A sum of squares for an Ising model with Dzyaloshinskii–Moriya terms on an infinite comb

Each site has a spin ½ with Pauli matrices X, Y, Z, and a string is a product of these. H is the sum of h over all shifts of the site numbers by multiples of 2. Enclose the ground-state energy per cell, e₀, for
  (a) h = 2Z₁Z₂ + 2Z₁Z₃ + X₁Z₂ − Z₁X₂ + X₁Z₃ − Z₁X₃
  (b) h = −4Z₁Z₂ − Z₁Z₃ + X₁Z₂ − Z₁X₂ + X₁Z₃ − Z₁X₃

Bounds are rounded outwards (lower ones down, upper ones up). Unless stated otherwise, percentages come from the rounded numbers as printed.

(a) Giving each term its own lowest eigenvalue, e₀ ≥ −8. The aim is to write the energy as a constant plus squares A†A, whose means cannot be negative. H is unchanged by shifts. Average the ground state over them, and write ≃ between operators that then have equal means. In A†A, two strings with real coefficients leave a cross term only if they commute, and a relative factor i reverses that. Take
  A₁ = 3 + 6Z₁Z₃ + iZ₁Y₃X₄ + iZ₁Y₃Z₄ + 3Z₁Z₅
    A₁†A₁ = 56 + 36Z₁Z₃ + 18Z₁Z₅ + 12X₃X₄ + 12X₃Z₄ + 36Z₃Z₅ ≃ 56 + 72Z₁Z₃ + 18Z₁Z₅ + 12X₁X₂ + 12X₁Z₂
  A₂ = 6Z₃ + 2X₃ + 6Z₄ − 3X₄ − 3iZ₁Y₃ + 3iY₃Z₅
    A₂†A₂ = 103 + 72Z₃Z₄ − 36Z₃X₄ − 36Z₁X₃ + 36X₃Z₅ + 24X₃Z₄ − 12X₃X₄ + 12Z₁Z₃ − 12Z₃Z₅ − 18Z₁Z₅ ≃ 103 + 72Z₁Z₂ − 36Z₁X₂ − 36Z₁X₃ + 36X₁Z₃ + 24X₁Z₂ − 12X₁X₂ − 18Z₁Z₅
Let W = A₁†A₁ + A₂†A₂, and compare it with the energy term by term:
operator | coefficient in W | in 36h
Z₁Z₂ | 72 | 72
Z₁Z₃ | 72 | 72
X₁Z₂ | 12 + 24 = 36 | 36
Z₁X₂ | −36 | −36
X₁Z₃ | 36 | 36
Z₁X₃ | −36 | −36
Z₁Z₅ | 18 − 18 = 0 | 0
X₁X₂ | 12 − 12 = 0 | 0
1 | 56 + 103 = 159 | 0
So 36h ≃ W − 159. As ⟨W⟩ ≥ 0, e₀ ≥ −53/12 ≥ −4.4167.

For an upper bound, take these blocks side by side (unnormalized, with Z = 1 on ↑), repeated every four sites:
  |↑↑⟩ − 7|↓↑⟩ + 2|↓↓⟩ on sites 1 and 2, with ⟨X₁⟩ = ⟨X₁Z₂⟩ = −7/27, ⟨Z₁⟩ = −26/27, ⟨Z₁X₂⟩ = 14/27, ⟨Z₁Z₂⟩ = −22/27
  2|↑↑⟩ + 7|↑↓⟩ + |↓↓⟩ on sites 3 and 4, with ⟨X₃⟩ = 7/27, ⟨Z₃⟩ = 26/27, ⟨X₃Z₄⟩ = −7/27, ⟨Z₃X₄⟩ = 14/27, ⟨Z₃Z₄⟩ = −22/27
A term's mean is the product of its parts' means in the blocks. The terms of h and of its shift by 2 give e₀ ≤ [2·(−22/27) + 2·(−26/27)·(26/27) − 7/27 − 14/27 + (−7/27)·(26/27) − (−26/27)·(7/27) + 2·(−22/27) + 2·(26/27)·(−26/27) − 7/27 − 14/27 + (7/27)·(−26/27) − (26/27)·(−7/27)]/2 = −3107/729 ≤ −4.2620.

Hence −4.4167 ≤ e₀ ≤ −4.2620, a gap of 3.6% of the trial energy's depth below the spectrum's mean (at 0). A ring of 12 sites gives −4.328 (uncertified). Of the unrounded lower bound's slack in that ring, in shares rounded to add up, the squares in turn hold 37%, 63%.

(b) Term by term, e₀ ≥ −9. Average as before. Take
  A₁ = 6 − Z₁X₄ − 2Z₁Z₄ + 2Y₃Y₄ − X₄Z₅ − 4Z₄Z₅
    A₁² = 62 − 12Z₁X₄ − 24Z₁Z₄ + 24Y₃Y₄ − 12X₄Z₅ − 48Z₄Z₅ + 18Z₁Z₅ ≃ 62 − 12Z₁X₄ − 24Z₁Z₄ + 24Y₁Y₂ − 12X₂Z₃ − 48Z₂Z₃ + 18Z₁Z₅
  A₂ = 2Z₁ − 10X₃ − 2Z₄ − 2Z₅ − iZ₁Y₃ − 2iY₃X₄ − 8iY₃Z₄ − iY₃Z₅
    A₂†A₂ = 182 − 40Z₁X₃ + 8Z₁Z₄ − 6Z₁Z₅ + 40X₃Z₄ + 40X₃Z₅ − 20Z₁Z₃ − 40Z₃X₄ − 160Z₃Z₄ − 20Z₃Z₅ + 24Z₄Z₅ − 8Y₃Y₄ + 4Z₁X₄ + 4X₄Z₅ ≃ 182 − 40Z₁X₃ + 8Z₁Z₄ − 6Z₁Z₅ + 40X₁Z₂ + 40X₁Z₃ − 40Z₁Z₃ − 40Z₁X₂ − 160Z₁Z₂ + 24Z₂Z₃ − 8Y₁Y₂ + 4Z₁X₄ + 4X₂Z₃
Let W = A₁² + 3A₂†A₂:
operator | in W | in 120h
Z₁Z₂ | 3·(−160) = −480 | −480
Z₁Z₃ | 3·(−40) = −120 | −120
X₁Z₂ | 3·40 = 120 | 120
Z₁X₂ | 3·(−40) = −120 | −120
X₁Z₃ | 3·40 = 120 | 120
Z₁X₃ | 3·(−40) = −120 | −120
Z₁X₄ | −12 + 3·4 = 0 | 0
Z₁Z₄ | −24 + 3·8 = 0 | 0
Y₁Y₂ | 24 + 3·(−8) = 0 | 0
X₂Z₃ | −12 + 3·4 = 0 | 0
Z₂Z₃ | −48 + 3·24 = 24 | 0
Z₁Z₅ | 18 + 3·(−6) = 0 | 0
1 | 62 + 3·182 = 608 | 0
So 120h ≃ W − 608 − 24Z₂Z₃. As ⟨W⟩ ≥ 0 and no string's mean exceeds 1 in size, e₀ ≥ (−608 − 24)/120 = −79/15 ≥ −5.2667.

For an upper bound, start from the uniform mixture with Z₁Z₂ = Z₁Z₃ = 1, repeated every two sites. With c = cos θ and s = sin θ, U = exp(iθG/2) has U†PU = cP + i·sPG if P anticommutes with G. Apply U, with all its repeats, in turn for
  G = Y₂, c₁ = 24/25, s₁ = −7/25
  G = Y₁, c₂ = 40/41, s₂ = 9/41
Only products of the fixed strings have nonzero means in the starting state, so ⟨Z₁Z₂⟩ = c₁c₂ = 192/205, ⟨Z₁Z₃⟩ = c₂² = 1600/1681, ⟨X₁Z₂⟩ = −c₁s₂ = −216/1025, ⟨Z₁X₂⟩ = −s₁c₂ = 56/205, ⟨X₁Z₃⟩ = ⟨Z₁X₃⟩ = −c₂s₂ = −360/1681. This gives ⟨h⟩ = −4·(192/205) − 1600/1681 − 216/1025 − 56/205 − 360/1681 + 360/1681 ≤ −5.1820.

Hence −5.2667 ≤ e₀ ≤ −5.1820, a gap of 1.6% of the trial energy's depth below the spectrum's mean (at 0). A ring of 12 sites gives −5.218. The squares hold 42%, 31%, and the leftover terms 27%.